Bounds on the magnetization curve of the spin-1 Heisenberg antiferromagnet on a six-coordinated tetragonal net, J = (1/2, 1/3, 1)

Spins 1 sit on an infinite six-coordinated tetragonal net. Its 3D cell has four sites (A1 to A4), and A2(0,−1,−1) is A2 shifted by (0,−1,−1) cells. Each cell's twelve bonds form three symmetry classes:
class 1, J₁ = 1/2: A1–A2, A1–A4, A2–A3, A3–A4 (making squares)
class 2, J₂ = 1/3: A1–A2(0,−1,−1), A1–A4(1,0,−1), A2–A3(1,0,1), A3–A4(0,1,−1) (making squares)
class 3, J₃ = 1: A1–A2(0,0,−1), A1–A4(0,0,−1), A2–A3(0,0,1), A3–A4(0,0,−1) (making squares)
H = Σ J Sᵢ·Sⱼ − h Σ Sᶻᵢ counts each bond once, with ħ = 1. Bound the ground-state energy per site e at every h ≥ 0, and the field h* at which all spins become polarized.

Decimal bounds and ranges are rounded outwards (lower ends down, upper ends up). Gaps and the trial energy's size come from the rounded bounds.

Let c₁, c₂, c₃ be the mean of ⟨S·S⟩ over each class, and m that of ⟨Sᶻ⟩. Then e = (1/2)c₁ + (1/3)c₂ + c₃ − hm. A piece with total spin T has Tᶻ ≤ T, so any rising line under its levels, plotted against T, is an operator inequality in Tᶻ. Averaged over the piece's symmetry copies, it holds for these means in any state. S₁, S₂, … are a piece's spins as listed, and a sum of spins shares its letter with its quantum number.

The bond A1–A2 has levels −2, −1, 1 at T = 0, 1, 2, so c₁ ≥ max[−2, 2m − 2, 4m − 3].
The bond A1–A2(0,−1,−1) likewise gives c₂ ≥ max[−2, 2m − 2, 4m − 3].
The bond A1–A2(0,0,−1) likewise gives c₃ ≥ max[−2, 2m − 2, 4m − 3].
(a) On the square {A1, A3, A2(0,0,−1), A4(0,0,−1)} (opposite corners first), K = S₁+S₂, L = S₃+S₄ and T = K+L give K·L = (1/2)T(T+1) − (1/2)L(L+1) − (1/2)K(K+1). Its lowest level for each T is −6, −5, −3, 0, 4 at T = 0, 1, 2, 3, 4, and Tᶻ averages to 4m. So
  4c₃ ≥ max[−6, 4m − 6, 8m − 7, 12m − 9, 16m − 12].
(b) On the six-arm star {A1, A2, A4, A2(0,0,−1), A4(0,0,−1), A2(0,−1,−1), A4(1,0,−1)}, K = S₂+…+S₇ and T = S₁+K give S₁·K = (1/2)T(T+1) − (1/2)K(K+1) − 1. Its lowest level for each T is −2, −3, −4, −5, −6, −7, −1, 6 at T = 0, 1, 2, 3, 4, 5, 6, 7, and Tᶻ averages to 7m. So
  2c₁ + 2c₂ + 2c₃ ≥ max[−7, 42m − 37, 49m − 43].
(c) The square {A1, A3, A2, A4} (opposite corners first) has the levels of (a), and Tᶻ averages to 4m. So
  4c₁ ≥ max[−6, 4m − 6, 8m − 7, 12m − 9, 16m − 12].
(d) The square {A1, A3(1,0,0), A2(0,0,−1), A4(1,0,−1)} (opposite corners first) has the levels of (a), and Tᶻ averages to 4m. So
  2c₂ + 2c₃ ≥ max[−6, 4m − 6, 8m − 7, 12m − 9, 16m − 12].

Minimizing e under these, with c₁ ≤ 1, c₂ ≤ 1, c₃ ≤ 1 and |m| ≤ 1, gives a broken line:
h | optimal c₁, c₂, c₃ | optimal m | e ≥
0 to 5/6 | −3/2, −1/2, −3/2 | 0 | −29/12
5/6 to 5/3 | −5/4, −1, −5/4 | 1/4 | −53/24 − (1/4)h
5/3 to 11/3 | −7/6, −7/6, −7/6 | 7/24 | −77/36 − (7/24)h
11/3 to 11/2 | −3/4, −3/4, −3/4 | 1/2 | −11/8 − (1/2)h
11/2 to 22/3 | 0, 0, 0 | 3/4 | −(3/4)h
above 22/3 | 1, 1, 1 | 1 | 11/6 − h
As e is concave in h, and its slope is at least −1, only the corners need proof, each by a positive combination of the inequalities. For example:
  h = 0: e = (2/3)c₃ + (1/3)(c₁ + c₂ + c₃) + (1/6)c₁ ≥ −1 − 7/6 − 1/4 = −29/12
  h = 11/3: e = (2/3)(c₃ − 2m) + (1/2)(c₁ − 2m) + (1/3)(c₂ + c₃ − 4m) ≥ −7/6 − 7/8 − 7/6 = −77/24
  h = 22/3: e = (1/2)(c₁ − 4m) + (1/3)(c₂ − 4m) + (c₃ − 4m) ≥ −3/2 − 1 − 3 = −11/2

Trial states give upper bounds. In the cone state the spins have azimuth 0° at A1, 180° at A2, 0° at A3, 180° at A4 in every cell, and one polar angle θ. So e ≤ −(11/6) sin²θ + (11/6) cos²θ − h cos θ, which is least at cos θ = (3/22)h, up to 1.
State 1 has A1 and A3 down and the rest up: c₁ = −1, c₂ = −1, c₃ = −1 and m = 0, so e ≤ −11/6.
State 2 has all spins up: c₁ = 1, c₂ = 1, c₃ = 1 and m = 1, so e ≤ 11/6 − h.

The pieces are added one at a time below. Gaps are relative to 1.833, the size of the trial energy at h = 0. The last column is what the inequalities allow once e is at most the trial energy, before that is rounded.
h | e ≥ from bonds | with (a) | with (b) | with (c) | with (d) | e ≤ | gap | m over its saturated value
0 | −3.667 | −3.167 | −2.500 | −2.417 | −2.417 | −1.833 (state 1) | 32% | ≤ 0.38
2 | −3.667 | −3.167 | −2.792 | −2.737 | −2.723 | −2.106 (cone) | 34% | ≤ 0.58
4 | −3.834 | −3.584 | −3.584 | −3.459 | −3.375 | −2.924 (cone) | 25% | 0.16 to 0.78
6 | −4.834 | −4.584 | −4.584 | −4.500 | −4.500 | −4.287 (cone) | 12% | 0.46 to 0.91

Above h = 22/3 the lower bound equals the polarized state's energy, so h* ≤ 22/3 < 7.334. The cone is lower than that state up to h = 22/3. So h* = 22/3 exactly.